Certifying the spin gap of a 12-site piece of the square lattice in the Hubbard model

The sites, with one orbital each, lie on a square grid:

 1   2   3   4   5   6   7   8
         9  10  11  12

The 14 nearest-neighbour bonds are 1–2–…–8, 9–10–11–12, 3–9, 4–10, 5–11 and 6–12. The Hamiltonian is H = −Σ tᵢⱼhᵢⱼ + U Σ nᵢ↑nᵢ↓, where hᵢⱼ = Σσ (c†ᵢσ cⱼσ + h.c.) hops along a bond. The hopping tᵢⱼ is −0.3 on the diagonals 2–9, 3–10, 4–9, 4–11, 5–10, 5–12, 6–11 and 7–12, and 1 on the other bonds, with U = 1.

For 11 electrons in this finite lattice model, E(S) is the lowest energy with total spin S. Which spin lies lowest, and by how much?

Bounds are rounded outwards (lower ones down, upper ones up). Gaps and percentages come from the rounded numbers.

The one-electron levels are −2.187, −1.690, −1.507, −1.062, −0.875, −0.457, 0.106, 0.146, 0.835, 1.307, 2.190 and 3.193, so 11 free electrons leave an open shell, with one in the orbital at −0.457. Site by site, the frontier orbital is (0.34, 0.15, −0.37, 0.11, 0.11, −0.37, 0.15, 0.34, −0.35, 0.29, 0.29, −0.35) at −0.457. The table has the first four of the six possible spins.

S | multiplets | free electrons | E(S) ≤ (Lanczos vector)
1/2 | 339,768 | −15.10 | −12.800
3/2 | 283,140 | −14.12 | −11.973
5/2 | 94,380 | −12.91 | −11.065
7/2 | 13,728 | −10.57 | −9.201

The trial states suggest Δ = E(3/2) − E(1/2) ≈ 0.827, but a positive lower bound on Δ needs a lower bound on E(3/2) above −12.800. We minimize ⟨H⟩ over moments for which ⟨A†B⟩ is a positive semidefinite matrix, and verify the dual solution in interval arithmetic. The sector enters as ⟨A†Z⟩ = 0 for Z = Σnᵢ − 11 and the total Sᶻ − S and S⁺, which annihilate a multiplet's top state. Moments are averaged over the symmetry (1↔8, 2↔7, 3↔6, 4↔5, 9↔12, 10↔11). Rung 0 draws A and B from 1, cᵢσ, nᵢ, nᵢ↑nᵢ↓, cᵢ↑cᵢ↓ and the spins Sᵢ, and each later rung adds a family, all together with adjoints, spin-rotated images and i ↔ j.

rung | added | moments | seconds | E(1/2) ≥ | E(3/2) ≥ | Δ ≥ | Δ ≤
0 | – | 468 and 468 | 0.5 | −15.098 | −14.104 | −1.304 | 3.125
1 | nᵢ↓cᵢ↑ on the 12 sites | 672 and 672 | 0.5 | −13.059 | −12.382 | 0.418 | 1.086
2 | Sᶻᵢcⱼ↑ + S⁻ᵢcⱼ↓ on the 14 nearest-neighbour bonds | 1619 and 1619 | 5.4 | −12.932 | −12.211 | 0.589 | 0.959
3 | Sᶻᵢcₖ↑ + S⁻ᵢcₖ↓ on the 16 pairs i, k two bonds apart | 3540 and 3540 | 36 | −12.883 | −12.152 | 0.648 | 0.910

Rung 1 is the first to prove Δ > 0, and the last bracket is 32% as wide as the expected gap. For the other spins, rung 1 without the condition on S⁺ gives E(S) ≥ −11.259 for all S ≥ 5/2. So the ground state is a doublet, and these bounds put every other spin at least 0.648 higher. The differences of each rung's two lower bounds, 0.677, 0.721 and 0.731 from rung 1 on, are only estimates. At rung 2, a rotation-invariant mixture with only ⟨S²⟩ ≥ 15/4 has 817 moments and gives E(3/2) ≥ −12.979, a loss of 0.768. Keeping Sᶻ = 3/2 but dropping the condition on S⁺ gives −12.211, with no loss at these digits.

Some uncertified moments at rung 3, beside the symmetry-averaged trial states', are:

moment | S = 1/2, optimum | S = 1/2, trial | S = 3/2, optimum | S = 3/2, trial
⟨Sᶻ₁⟩ | 0.061 | 0.062 | 0.168 | 0.192
⟨Sᶻ₂⟩ | 0.0004 | −0.003 | 0.028 | 0.019
⟨Sᶻ₃⟩ | 0.071 | 0.079 | 0.109 | 0.104
⟨Sᶻ₄⟩ | 0.012 | 0.004 | 0.156 | 0.168
⟨Sᶻ₉⟩ | 0.069 | 0.070 | 0.188 | 0.216
⟨Sᶻ₁₀⟩ | 0.036 | 0.038 | 0.101 | 0.052
⟨h₁₂⟩ | 1.591 | 1.607 | 1.411 | 1.409
⟨h₂₃⟩ | 1.015 | 1.007 | 1.067 | 1.054
⟨h₃₄⟩ | 0.920 | 0.912 | 0.921 | 1.083
⟨h₃₉⟩ | 0.954 | 0.964 | 0.848 | 0.726
⟨h₄₅⟩ | 1.366 | 1.401 | 0.851 | 0.768
⟨h₄,₁₀⟩ | 0.509 | 0.493 | 0.718 | 0.641
⟨h₉,₁₀⟩ | 1.188 | 1.203 | 1.027 | 1.158
⟨h₁₀,₁₁⟩ | 1.133 | 1.144 | 0.961 | 1.047
electrons per orbital at −1.062 | 1.961 | 1.973 | 1.782 | 1.972
electrons per orbital at −0.875 | 1.918 | 1.966 | 1.213 | 1.003
electrons per orbital at −0.457 | 1.014 | 0.998 | 1.016 | 1.002
electrons per orbital at 0.106 | 0.052 | 0.022 | 0.481 | 0.364
electrons per orbital at 0.146 | 0.054 | 0.032 | 0.522 | 0.652

For other values of U the first rungs give these lower bounds on Δ.

U | E(1/2) ≤ | E(3/2) ≤ | difference | rung 1 | rung 2
−8 | −45.888 | −40.344 | 5.544 | 3.280 | 3.781
−2 | −20.986 | −19.497 | 1.489 | 0.675 | 0.835
2 | −10.929 | −10.236 | 0.693 | −0.229 | 0.186
4 | −8.315 | −7.843 | 0.472 | −1.237 | −0.448
8 | −5.842 | −5.693 | 0.149 | −2.136 | −1.008
16 | −4.268 | −4.288 | −0.020 | −2.572 | −1.235